Lower bounds from smaller clusters, for a biexciton with hole masses 3 and 1.5 and electron masses 2 and 1 in a plane

Four point charges move in a continuous plane, with H = Σ pᵢ²/2mᵢ + Σᵢ<ⱼ qᵢqⱼ/rᵢⱼ and ħ = 1. Particles 1 to 4 have charges +1, −1, +1, −1 and masses 3, 2, 1.5, 1. E is the bottom of the spectrum, at zero total momentum. Labels such as 12 name groups of particles. Bound E by splitting H.

Bounds are rounded outwards (lower ones down, upper ones up), with each ν in the sums over pairs rounded down. Gaps, and percentages of them, come from the printed numbers.

If H is split into pieces, E is at least the sum of their ground energies. An attraction −g/r with kinetic energy νk²/2, where the momentum k is conjugate to the separation, has the ground energy −2g²/ν. An isolated pair has ν = 1/mᵢ + 1/mⱼ:
attracting pairs | g | ν | energy alone
12 | 1 | 5/6 | −2.4
14 | 1 | 4/3 | −1.5
23 | 1 | 7/6 | −12/7
34 | 1 | 5/3 | −1.2

Drop the repulsions (13, 24) and divide each particle's kinetic energy equally among its attractions. Rounded down, the pairs get ν₁₂ = 5/12; ν₁₄ = 2/3; ν₂₃ = 7/12; ν₃₄ = 5/6, so E ≥ −2[1/(5/12) + 1/(2/3) + 1/(7/12) + 1/(5/6)] ≥ −13.629. Better, particle 1 gives 0.77 to 12 and 0.23 to 14; 2 gives 0.74 to 12 and 0.26 to 23; 3 gives 0.74 to 23 and 0.26 to 34; 4 gives 0.55 to 14 and 0.45 to 34. Then ν₁₂ = ν₁₄ = 0.6266; ν₂₃ = ν₃₄ = 0.6233, and E ≥ −2[2 × 1/0.6266 + 2 × 1/0.6233] ≥ −12.802.

At zero total momentum p₁ can be eliminated, and any combination Σcₙpₙ with cⱼ − cᵢ = 1 (and c₁ = 0) is conjugate to the separation of i and j. A semidefinite program picks
k₁₂ = p₂ + 0.559p₃ + 0.349p₄, ν₁₂ = 0.708
k₁₄ = 0.202p₂ + 0.362p₃ + p₄, ν₁₄ = 0.93
k₂₃ = −0.296p₂ + 0.704p₃ + 0.185p₄, ν₂₃ = 0.864
k₃₄ = −0.101p₂ − 0.471p₃ + 0.529p₄, ν₃₄ = 1.023
To three decimals, Σνk² is 0.832p₂² + 0.998p₃² + 1.332p₄² + 0.665p₂·p₃ + 0.666p₂·p₄ + 0.665p₃·p₄, and twice the kinetic energy is 0.833p₂² + p₃² + 1.333p₄² + 0.667p₂·p₃ + 0.667p₂·p₄ + 0.667p₃·p₄. Unrounded, the latter minus the former is positive semidefinite. So E ≥ −2[1/0.708 + 1/0.93 + 1/0.864 + 1/1.023] ≥ −9.246.

A triple can also keep part of a repulsion. Each takes a positive part of the kinetic form, which fixes its three ν (rounded here, with their shares of the isolated values; the rest of each is spent in triples that lack that pair). Its energy is at least inf (hφ)/φ for its Hamiltonian h and any φ > 0 (Barta). Here log φ is a polynomial of 255 terms in compactified distances, and Bernstein expansions verify the infimum. With optimized shares:
124: potential −0.46/r₁₂ − 0.69/r₁₄ + 0.66/r₂₄, with ν₁₂ = 0.3667 (44%), ν₁₄ = 0.7267 (55%), ν₂₄ = 0.2658 (18%). Its pair 14 alone would have −1.310, and the triple is above −1.3362.
123: potential −0.54/r₁₂ − 0.75/r₂₃ + 0.72/r₁₃, with ν₁₂ = 0.4516 (54%), ν₂₃ = 0.7869 (67%), ν₁₃ = 0.2040 (20%). Its pair 23 alone would have −1.430, and the triple is above −1.5267.
234: potential −0.25/r₂₃ − 0.51/r₃₄ + 0.34/r₂₄, with ν₂₃ = 0.3036 (26%), ν₃₄ = 0.7216 (43%), ν₂₄ = 0.1446 (9.6%). Its pair 34 alone would have −0.7209, and the triple is above −0.7382.
134: potential −0.31/r₁₄ − 0.49/r₃₄ + 0.28/r₁₃, with ν₁₄ = 0.4818 (36%), ν₃₄ = 0.7543 (45%), ν₁₃ = 0.0867 (8.7%). Its pair 34 alone would have −0.6366, and the triple is above −0.8445, by a smaller φ of 71 terms.
So E ≥ −1.3362 − 1.5267 − 0.7382 − 0.8445 ≥ −4.446.

From above, 200 correlated Gaussians give E ≤ −3.779, in ball arithmetic. Relative to that energy:
pieces | E ≥ | gap | seconds
pairs, equal shares | −13.629 | 261% | –
pairs, tuned shares | −12.802 | 239% | –
pairs, mixed momenta | −9.246 | 145% | 0.04
triples | −4.446 | 18% | 320
Thus −4.446 ≤ E ≤ −3.779, from the row for triples. Triples close 88% of the gap that pairs leave.

The rest is uncertified. The triples' own trial energies add up to −4.318, so up to about 19% of their gap comes from bounding them, and the rest from the splitting. With the repulsions dropped, the best triples would give about −8.87. In the Gaussian state the repulsion is 1.40 (13) and 1.35 (24), or 50% of the pairs' gap of 5.467. Each triple's mean in that state exceeds its bound. The last column is the loss, relative to |E|, of the best splitting without that triple and its copies.
triple | mean | excess, over all copies | loss without it
124 | −1.1502 | 0.1860 | 14%
123 | −1.3752 | 0.1515 | 20%
234 | −0.5926 | 0.1456 | 6.4%
134 | −0.6613 | 0.1832 | 5.6%

The relaxations' optimal ⟨1/r⟩, beside the Gaussian state's:
pairs | coupling | pairs' optimum | triples' optimum | Gaussians
12 | −1 | 5.65 | 3.7 | 4.05
13 | +1 | dropped | 1.3 | 1.40
14 | −1 | 4.30 | 2.4 | 1.94
23 | −1 | 4.63 | 2.6 | 2.13
24 | +1 | dropped | 1.2 | 1.35
34 | −1 | 3.91 | 2.3 | 2.19